Li₃Be¹²⁺ as a T, lowest π state: a lower bound from the local energy, built term by term

An electron moves around these fixed nuclei, with positions (x, y, z) in bohr:
  1: charge 4 at (−0.52, 0, 0)
  2: charge 3 at (2.28, 0, 0)
  3: charge 3 at (−0.52, 2.8, 0)
  4: charge 3 at (−0.52, −2.8, 0)
E is the lowest level that is odd in z. In atomic units, without the constant repulsion between the nuclei, H = −∇²/2 + V, where V is the sum over the nuclei of −(charge)/(distance from the nucleus). The lowest such state is χ = z times a positive function, as it has no nodes beyond those that its symmetry forces. Since ∇²χ = 0, ∇²(χf) = χΔf, where Δf = ∇²f + 2∇χ·∇f/χ.
A variational calculation with many Gaussians gives E ≈ −5.110 (computed). The task is to prove a lower bound without a basis set.

Terms that are alike share a coefficient, and are written as sums:
  Σ is over all the nuclei
  Σ_A is over nucleus 1
  Σ_B is over nucleus 2
  Σ_C is over nuclei 3 and 4
  Σ_K is over the pair (1, 2), 2.8 apart
  Σ_L is over the pairs (1, 3) and (1, 4), 2.8 apart
  Σ_M is over the pairs (2, 3) and (2, 4), 4.0 apart
Inside a sum, a is the electron's distance from the first nucleus and b from the second. So |∇a| = 1 and Δa = 4/a, and c = ∇a·∇b is the cosine of the angle between the directions to the two nuclei. Also r² = x² + y² + z².

The local energy of φ = χ exp(−S) is
  W = Hφ/φ = V + ΔS/2 − |∇S|²/2.
For any state ψ of this symmetry, integration by parts gives ⟨ψ|H − W|ψ⟩ = ∫|∇ψ − ψ∇φ/φ|²/2 ≥ 0, so E ≥ inf W (Barta's inequality). Here S must be finite inside the region. It may have cusps, but no kink across a surface, which would add a delta function to W. W is concave in the coefficients of S, so optimizing them is a convex problem with one constraint for each configuration, and only a few constraints are active. Adding a multiple of f to S changes W at the rate Δf/2 − ∇S·∇f. It can raise the best bound by at most its coefficient times the sum of these rates, weighted by the active constraints' Lagrange multipliers. Limits are for ε → 0⁺. Where W diverges, the constraint is that its leading coefficient is not negative, and the rates are those of that coefficient. The rates use the printed coefficients. Multipliers and optimized values are only computed. The multipliers add up to 1, apart from those where W diverges, and negligible ones are left out. “Proved” means that W ≥ the bound was verified for all configurations by interval arithmetic on boxes, with 1/r as a coordinate far away, and with each pole bounded through its coefficient. Proved bounds are rounded down, and the gaps and their percentages come from the bounds and E as printed.

Start with S = α Σ_A(a) + β Σ_B(a) + γ Σ_C(a), a product of orbitals on all the nuclei. W's poles at the nuclei must not be negative, so α ≥ 2, β ≥ 3/2 and γ ≥ 3/2. But far away all the ∇a are parallel, so |∇S|² tends to at least 169/4, and the best bound is only −169/8. S needs each cusp only near its own nucleus.

Each new term comes from a scan of simple ones, with additive constants sized from the variational calculation. Every candidate in turn is added, with all the coefficients roughly optimized, and one is picked by how close its bound comes to the computed E, with a penalty for a long formula. The other candidates shown are sampled afterwards, favouring those that gain, but leaving out any that beat it or nearly tie. Pairs of the candidates shown are tried too, though some may be skipped. A pair is kept only if it looks clearly better than those tried that include the term picked and have no tiny coefficient. The search also tries dropping a term that it added earlier, or changing any additive constant in it. These tries are reported only when they are adopted.

Round 1. About 310 candidates are tried for a term δf, including these:
  f = ln(Σ(exp(−2.5a))), for which, with m for the sum, ∇m = Σ((−2.5 exp(−2.5a))∇a), Δm = Σ((6.25 − 10/a) exp(−2.5a)) and Δf = Δm/m − |∇m|²/m².
  f = ln(5 Σ_A(exp(−a)) + Σ_B(exp(−a)) + Σ_C(exp(−a))).
  f = x/(1 + r²), Δf = 8r²x/(1 + r²)³ − 14x/(1 + r²)².
  f = (x³ − 3xy²)/(1 + r²)³, Δf = −66x³/(1 + r²)⁴ + 198xy²/(1 + r²)⁴ + 48r²x³/(1 + r²)⁵ − 144r²xy²/(1 + r²)⁵.
  f = Σ_K(ln(1 + ab)), Δf = Σ_K(4a/(b(1 + ab)) + 4b/(a(1 + ab)) + 2c/(1 + ab) − a²/(1 + ab)² − b²/(1 + ab)² − 2abc/(1 + ab)²).
With all the coefficients optimized again:
  f | best δ | bound
  ln(Σ(exp(−2.5a))) | −0.50 | −5.49
  ln(5 Σ_A(exp(−a)) + Σ_B(exp(−a)) + Σ_C(exp(−a))) | −2.2 | −5.20
  x/(1 + r²) | no gain (meaning under about 1% of what is left to gain)
  (x³ − 3xy²)/(1 + r²)³ | no gain
  Σ_K(ln(1 + ab)) | 3.6 | −6.98
Keep ln(5 Σ_A(exp(−a)) + Σ_B(exp(−a)) + Σ_C(exp(−a))), so that S = α Σ_A(a) + β Σ_B(a) + γ Σ_C(a) + δ ln(5 Σ_A(exp(−a)) + Σ_B(exp(−a)) + Σ_C(exp(−a))).
With δ = −2, γ = 0.18, β = 0.15 and α = 0.1, E ≥ −5.201 is proved, which leaves a gap of 0.091 to the computed E.
At the optimum, the active constraints are:
  (1) (0.54, 0.59, 0.83), 1.5 from nucleus 1: multiplier 0.58
  (2) (−1.2, 0, 0), 0.68 from nucleus 1: multiplier 0.42

Round 2. About 310 candidates are tried for a term ηf, including these:
  f = y²/√(3 + r²), Δf = −9y²/((3 + r²)√(3 + r²)) + 3r²y²/((3 + r²)²√(3 + r²)) + 2/√(3 + r²).
  f = ln(Σ(a)), for which, with m for the sum, ∇m = Σ((1)∇a), Δm = Σ(4/a) and Δf = Δm/m − |∇m|²/m².
  f = Σ_M(1/(3 + ab)), Δf = Σ_M(−4a/(b(3 + ab)²) − 4b/(a(3 + ab)²) − 2c/(3 + ab)² + 2a²/(3 + ab)³ + 2b²/(3 + ab)³ + 4abc/(3 + ab)³).
  f = Σ_K((a − b)²), Δf = Σ_K(20 − 8a/b − 8b/a − 4c).
  f = Σ_K(a/(3 + b)), Δf = Σ_K(4/(a(3 + b)) − 4a/(b(3 + b)²) − 2c/(3 + b)² + 2a/(3 + b)³).
With all the coefficients optimized again:
  f | rates at (1), (2) | weighted sum | best η | bound
  y²/√(3 + r²) | −0.026, 0.47 | 0.18 | 0.053 | −5.195
  ln(Σ(a)) | 0.034, −0.10 | −0.022 | −1.2 | −5.174
  Σ_M(1/(3 + ab)) | −0.057, 0.071 | −0.0032 | no gain
  Σ_K((a − b)²) | 4.4, −13 | −2.9 | −0.014 | −5.164
  Σ_K(a/(3 + b)) | −0.15, 0.11 | −0.041 | −1.9 | −5.145
Keep Σ_K(a/(3 + b)), so that S = α Σ_A(a) + β Σ_B(a) + γ Σ_C(a) + δ ln(5 Σ_A(exp(−a)) + Σ_B(exp(−a)) + Σ_C(exp(−a))) + η Σ_K(a/(3 + b)).
With η = −2, δ = −1.83, γ = 0.164, β = 0.113 and α = 0.582, E ≥ −5.146 is proved, which leaves a gap of 0.036.
At the optimum, the active constraints are:
  (1) (0.1, 0, 0.7), 0.94 from nucleus 1: multiplier 0.53
  (2) (−1.47, 0, 0), 0.95 from nucleus 1: multiplier 0.42
  (3) (0.1, 0.6, 0.8), 1.2 from nucleus 1: multiplier 0.03
  (4) (−0.7, 3.3, 0), 0.53 from nucleus 3: multiplier 0.02
  (5) (ε − 0.52, 0, 0), on nucleus 1: εW → 2α − 1.93δ + 0.345η − 4 (to three digits), multiplier 0.0077

Round 3. About 310 candidates are tried for a term ζf, including these:
  f = Σ_M(ln(3 + ab)), Δf = Σ_M(4a/(b(3 + ab)) + 4b/(a(3 + ab)) + 2c/(3 + ab) − a²/(3 + ab)² − b²/(3 + ab)² − 2abc/(3 + ab)²).
  f = Σ_L(ab/(1 + a + b)), Δf = Σ_L(4a/(b(1 + a + b)) + 4b/(a(1 + a + b)) + 2c/(1 + a + b) − 2a(3 + c)/(1 + a + b)² − 2b(3 + c)/(1 + a + b)² + 4ab(1 + c)/(1 + a + b)³).
  f = Σ_K(b/(3 + a)), Δf = Σ_K(4/(b(3 + a)) − 4b/(a(3 + a)²) − 2c/(3 + a)² + 2b/(3 + a)³).
  f = y²/(3 + r²), Δf = 2/(3 + r²) − 18y²/(3 + r²)² + 8r²y²/(3 + r²)³.
  f = ln(Σ_A(exp(−1.5a)) + Σ_B(exp(−1.5a)) + 0.7 Σ_C(exp(−1.5a))).
The rates are left out, because not all their weighted sums are reliable.
With all the coefficients optimized again:
  f | best ζ | bound
  Σ_M(ln(3 + ab)) | no gain
  Σ_L(ab/(1 + a + b)) | no gain
  Σ_K(b/(3 + a)) | 0.022 | −5.145
  y²/(3 + r²) | 0.0054 | −5.145
  ln(Σ_A(exp(−1.5a)) + Σ_B(exp(−1.5a)) + 0.7 Σ_C(exp(−1.5a))) | 0.17 | −5.133
Keep ln(Σ_A(exp(−1.5a)) + Σ_B(exp(−1.5a)) + 0.7 Σ_C(exp(−1.5a))), so that S = α Σ_A(a) + β Σ_B(a) + γ Σ_C(a) + δ ln(5 Σ_A(exp(−a)) + Σ_B(exp(−a)) + Σ_C(exp(−a))) + η Σ_K(a/(3 + b)) + ζ ln(Σ_A(exp(−1.5a)) + Σ_B(exp(−1.5a)) + 0.7 Σ_C(exp(−1.5a))).
With ζ = 0.17, η = −1.9, δ = −2.17, γ = 0.17, β = 0.1097 and α = 0.481, E ≥ −5.134 is proved, which leaves a gap of 0.024.
At the optimum, the active constraints are:
  (1) (0.2, 0, 0.7), 1.0 from nucleus 1: multiplier 0.488
  (2) (−1.5, 0, 0), 0.98 from nucleus 1: multiplier 0.37
  (3) (−0.7, 1.5, 1), 1.6 from nucleus 3: multiplier 0.14
  (4) (−0.8, 3.3, 0), 0.57 from nucleus 3: multiplier 0.002
  (5) (ε − 0.52, 0, 0), on nucleus 1: εW → 2α − 1.93δ + 0.345η − 2.9ζ − 4 (to three digits), multiplier 0.084

Round 4. About 300 candidates are tried for a term κf, including these:
  f = Σ_A(1/(1 + a²)), Δf = Σ_A(8a²/(1 + a²)³ − 10/(1 + a²)²).
  f = Σ_A(1/(0.3 + a²)), Δf = Σ_A(8a²/(0.3 + a²)³ − 10/(0.3 + a²)²).
  f = Σ_L(1/(a² + b²)), Δf = Σ_L(−20/(a² + b²)² + 8a²/(a² + b²)³ + 8b²/(a² + b²)³ + 16abc/(a² + b²)³).
  f = Σ_L(ln(a + b)), Δf = Σ_L(4/(a(a + b)) + 4/(b(a + b)) − 2(1 + c)/(a + b)²).
With all the coefficients optimized again:
  f | rates at (1), (2), (3), (4), (5) | weighted sum | best κ | bound
  Σ_A(1/(1 + a²)) | 0.19, 0.39, 0.28, 0.11, 0 | 0.28 | 0.034 | −5.1285
  Σ_A(1/(0.3 + a²)) | 1.1, 1.6, 0.44, 0.12, 0 | 1.2 | 0.0023 | −5.1315
  Σ_L(1/(a² + b²)) | 0.049, 0.081, 0.0090, 0.14, 0 | 0.055 | 0.14 | −5.1272
  Σ_L(ln(a + b)) | −0.093, −0.36, −0.26, −0.85, 1.4 | −0.099 | −0.10 | −5.1292
Keep Σ_L(1/(a² + b²)), so that S = α Σ_A(a) + β Σ_B(a) + γ Σ_C(a) + δ ln(5 Σ_A(exp(−a)) + Σ_B(exp(−a)) + Σ_C(exp(−a))) + η Σ_K(a/(3 + b)) + ζ ln(Σ_A(exp(−1.5a)) + Σ_B(exp(−1.5a)) + 0.7 Σ_C(exp(−1.5a))) + κ Σ_L(1/(a² + b²)).
With κ = 0.13, ζ = 0.2, η = −1.9, δ = −2.3, γ = 0.193, β = 0.1079 and α = 0.399, E ≥ −5.1278 is proved, which leaves a gap of 0.018.
At the optimum, the active constraints with the largest multipliers, apart from those where W diverges, are:
  (1) (0.1, 0, 0.9), 1.1 from nucleus 1: multiplier 0.526
  (2) (−1.7, 0, 0), 1.2 from nucleus 1: multiplier 0.31
  (3) (−0.3, 1.4, 0), 1.4 from nuclei 1 and 3: multiplier 0.12
  (4) (0.8, 0, 0), 1.3 from nucleus 1: multiplier 0.03

Round 5. About 300 candidates are tried for a term νf, including these:
  f = Σ_C(√(0.3 + a²)), Δf = Σ_C(5/√(0.3 + a²) − a²/((0.3 + a²)√(0.3 + a²))).
  f = Σ_L(b/(0.3 + a)), Δf = Σ_L(4/(b(0.3 + a)) − 4b/(a(0.3 + a)²) − 2c/(0.3 + a)² + 2b/(0.3 + a)³).
  f = Σ_L(a/(0.3 + b)), Δf = Σ_L(4/(a(0.3 + b)) − 4a/(b(0.3 + b)²) − 2c/(0.3 + b)² + 2a/(0.3 + b)³).
  f = Σ_L(b/(1 + a)), Δf = Σ_L(4/(b(1 + a)) − 4b/(a(1 + a)²) − 2c/(1 + a)² + 2b/(1 + a)³).
  f = Σ_A(1/(1 + a²)).
  f = Σ_K(ln(0.3 + ab)), Δf = Σ_K(4a/(b(0.3 + ab)) + 4b/(a(0.3 + ab)) + 2c/(0.3 + ab) − a²/(0.3 + ab)² − b²/(0.3 + ab)² − 2abc/(0.3 + ab)²).
  f = Σ_A(√(0.3 + a²)), Δf = Σ_A(5/√(0.3 + a²) − a²/((0.3 + a²)√(0.3 + a²))).
With all the coefficients optimized again:
  f | best ν | bound
  Σ_C(√(0.3 + a²)) | −0.26 | −5.1264
  Σ_L(b/(0.3 + a)) | −0.00021 | −5.1255
  Σ_L(a/(0.3 + b)) | −0.038 | −5.1259
  Σ_L(b/(1 + a)) | −0.0021 | −5.1261
  Σ_A(1/(1 + a²)) | 0.024 | −5.1225
  Σ_K(ln(0.3 + ab)) | 0.0017 | −5.1255
  Σ_A(√(0.3 + a²)) | −0.010 | −5.1259
Keep Σ_A(1/(1 + a²)), so that S = α Σ_A(a) + β Σ_B(a) + γ Σ_C(a) + δ ln(5 Σ_A(exp(−a)) + Σ_B(exp(−a)) + Σ_C(exp(−a))) + η Σ_K(a/(3 + b)) + ζ ln(Σ_A(exp(−1.5a)) + Σ_B(exp(−1.5a)) + 0.7 Σ_C(exp(−1.5a))) + κ Σ_L(1/(a² + b²)) + ν Σ_A(1/(1 + a²)).
With ν = 0.024, κ = 0.14, ζ = 0.21, η = −1.91, δ = −2.37, γ = 0.1923, β = 0.1068 and α = 0.3584, E ≥ −5.1229 is proved, which leaves a gap of 0.013.

In all, S = 0.3584 Σ_A(a) + 0.1068 Σ_B(a) + 0.1923 Σ_C(a) − 2.37 ln(5 Σ_A(exp(−a)) + Σ_B(exp(−a)) + Σ_C(exp(−a))) − 1.91 Σ_K(a/(3 + b)) + 0.21 ln(Σ_A(exp(−1.5a)) + Σ_B(exp(−1.5a)) + 0.7 Σ_C(exp(−1.5a))) + 0.14 Σ_L(1/(a² + b²)) + 0.024 Σ_A(1/(1 + a²))
gives E ≥ −5.1229. The gap is 0.25% of the binding energy, −E.